Frustrating spins 1 on a centred wheel with 7 spokes

All 8 sites have spin s = 1. H = Σ J Sᵢ·Sⱼ over 14 bonds:
J = 2 on 1–7, 2–3, 4–5, 6–7
J = 1 on 3–8, 4–8, 7–8
J = x on 1–2, 1–8, 2–8, 3–4, 5–6, 5–8, 6–8
As x rises from 0, bound the first point x* at which the ground state's total spin changes.

Bounds are rounded outwards (lower ones down, upper ones up), and the intercepts and slopes of the states' lines are rounded up. Percentages come from the printed bounds.

Write H = A + xB. For x ≤ 0, Lieb–Mattis applies to the sublattices {1,2,5,6,8} and {3,4,7}, of spins 5×1 = 5 and 3×1 = 3, so S = 2. Let E be the lowest energy with S = 2, and F that of the other 8 sectors. Certified diagonalization (<0.1 s) gives, at x = 0:
S | multiplets | energy ≥ | slope ⟨B⟩ ≤
0 | 91 | −14.577 | −1.163
1 | 232 | −15.148 | 1.271
2 | 280 | −15.899 | 4.747
3 | 238 | −13.428 | 5.408
4 | 154 | −10.378 | 5.328
5 | 76 | −6.002 | 6.452
The 3 sectors left out have energy ≥ −1.261.

Split B into solvable pieces, with S(…) summing spins:
  0.5 S(1,2,8)² ≥ 0; likewise S(5,6,8)²
  S₃·S₄ ≥ −1×(1 + 1) = −2
Subtract the squares' s(s+1) terms, 3×2 = 6. So B ≥ −2 − 6 = −8. By Weyl, F ≥ −15.148 − 8x while E's state at x = 0 gives E ≤ −15.898 + 4.747x, so x* ≥ 0.75/12.747 ≥ 0.0588.

E and F are concave, so they lie above their chords and below their states' lines ⟨A⟩ + x⟨B⟩. The spin holds while one of E's lines is under F's chords, and has changed once one of F's lines is under E's chords. A coarse scan first finds the spin changed at x = 0.5, so start there.
x = 0.5: E ≥ −14.193 with line −15.104 + 1.823x, and F ≥ −15.483 (S = 0) with line −14.26 − 2.444x.
  −15.898 + 4.747x minus F's chord is −0.75 at 0 and 1.9585 at 0.5, so x* ≥ 0.5×0.75/2.7085 ≥ 0.13.
  −14.26 − 2.444x minus E's chord is 1.639 at 0 and −1.289 at 0.5, so x* ≤ 0.5×1.639/2.928 ≤ 0.28.
x = 0.2: E ≥ −15.04 with line −15.795 + 3.78x, and F ≥ −14.977 (S = 1) with line −15.059 + 0.412x.
  [0, 0.2] is safe: at worst, at 0.2, −15.039 < −14.977.
  −15.795 + 3.78x minus F's chord is −0.062 at 0.2 and 1.578 at 0.5, so x* ≥ 0.2 + 0.3×0.062/1.64 ≥ 0.211.
  −15.059 + 0.412x minus E's chord is 0.0634 at 0.2 and −0.66 at 0.5, so x* ≤ 0.2 + 0.3×0.0634/0.7234 ≤ 0.227.
x = 0.23: E ≥ −14.9292 with line −15.7579 + 3.6034x, and F ≥ −14.9668 (S = 1) with line −15.0294 + 0.273x.
  −15.7579 + 3.6034x minus F's chord is −0.06022 at 0.2 and 0.037682 at 0.23, so x* ≥ 0.2 + 0.03×0.06022/0.097902 ≥ 0.2184.
  −15.0294 + 0.273x minus E's chord is 0.0652 at 0.2 and −0.03741 at 0.23, so x* ≤ 0.2 + 0.03×0.0652/0.10261 ≤ 0.2191.

So 0.2184 ≤ x* ≤ 0.2191. The width is 0.32% of the lower end, and Weyl's bound reached 27% of that end. To first order in x, S = 1 would cross at (−15.148 + 15.899)/(4.747 − 1.271) ≈ 0.216. Classical spins start to cant near 0.162. Further diagonalization finds a ground state with S = 1 at x = 0.22; S = 0 at x = 0.5, 1, 1.5, 2 and 3; S = 1 at x = 5 and 10.